An organic radical with 3 nuclei, in a field

An electron spin 1/2 has H = 20 Sᶻ + Σ A S·I (model values, MHz) with 1 × ¹⁴N (I = 1, A = 15) and 2 × ¹H (I = 1/2, A = 6). Bound the lowest energy E at M = Sᶻ + Σ Iᶻ = −1/2 and 1/2.

Bounds are rounded outwards (lower ones down, upper ones up), and the pieces' minima and the coefficients in Hψ/ψ are rounded down. Gains and percentages come from the printed bounds.

A star of bonds has no sign problem, so by Perron–Frobenius each group's total spin K is maximal in the lowest state, K = (1, 1). Give each a piece A S·K + βSᶻ − μm, with m = Sᶻ + Kᶻ. These sum to H − μM if Σβ = 20 + μ, and then E ≥ μM + the sum of their minima. Their lower Breit–Rabi levels are −A/4 − μm − ½√(A²(K+½)² + 2Aβm + β²), or AK/2 ± β/2 − μm in the stretched states m = ±(K+½). With μ = 0, β = (14, 6) gives E ≥ −18.852 − 7.685 = −26.537 at every M.

Barta's bound is E ≥ min Hψ/ψ for any ψ > 0, with the off-diagonal elements made negative. View a group as 2K qubits with n up, and take ψ = Π zⁿ. To the diagonal energy, flip-flops add −Σ|A|z(2K − n)/2 with the electron up, and −Σ|A|n/(2z) with it down.

M = −1/2. The basis state Sᶻ = −1/2, Kᶻ = (1, −1) gives E ≤ −(20 + 15×1 − 6×1)/2 = −14.5. With μ = −3.3 the minima are:
  A = 15, β = 11, at m = 1/2: −3.75 + 1.65 − ½√(22.5² + 165 + 11²) ≥ −16.174
  A = 6, β = 5.7, at m = −1/2: −1.5 − 1.65 − ½√(9² − 34.2 + 5.7²) ≥ −7.603
So E ≥ −16.174 − 7.603 + 1.65 = −22.127. With z = (1.67, 0.333), Hψ/ψ is at least:
  electron up, Σn = 1: −27.548 + 20.025n₁ + 3.999n₂, least at (0, 1): −23.549
  electron down, Σn = 2: 0.5 − 11.992n₁ − 12.01n₂, least at (0, 2): −23.52
So E ≥ −23.549 by Barta. Diagonalizing 5 states certifies [−19.5622, −19.5621], with ⟨Kᶻ⟩ ≈ (0.61, −0.80).

M = 1/2. The basis state Sᶻ = −1/2, Kᶻ = (1, 0) gives E ≤ −(20 + 15×1)/2 = −17.5. With μ = −2 the minima are:
  A = 15, β = 10, at m = 1/2: −3.75 + 1 − ½√(22.5² + 150 + 10²) ≥ −16.500
  A = 6, β = 8, at m = 1/2: −1.5 + 1 − ½√(9² + 48 + 8²) ≥ −7.447
So E ≥ −16.500 − 7.447 − 1 = −24.947. With z = (2.05, 6.63), Hψ/ψ is at least:
  electron up, Σn = 2: −71.03 + 22.875n₁ + 22.89n₂, least at (2, 0): −25.28
  electron down, Σn = 3: 0.5 − 11.159n₁ − 3.453n₂, least at (2, 1): −25.271
So E ≥ −25.28 by Barta. Diagonalizing 5 states certifies [−21.9716, −21.9715], with ⟨Kᶻ⟩ ≈ (0.78, 0.09).

Each bound's distance from the upper end of E's enclosure, relative to that end's gain below the basis state. The last two bounds optimize a log ψ that is quadratic in the n's:
M | gain | pieces | Barta | quadratic, lower | quadratic, upper
−1/2 | 5.0621 | 51% | 79% | −19.5622 (<0.01%) | −19.5621 (<0.01%)
1/2 | 4.4715 | 67% | 74% | −21.9716 (<0.01%) | −21.9715 (<0.01%)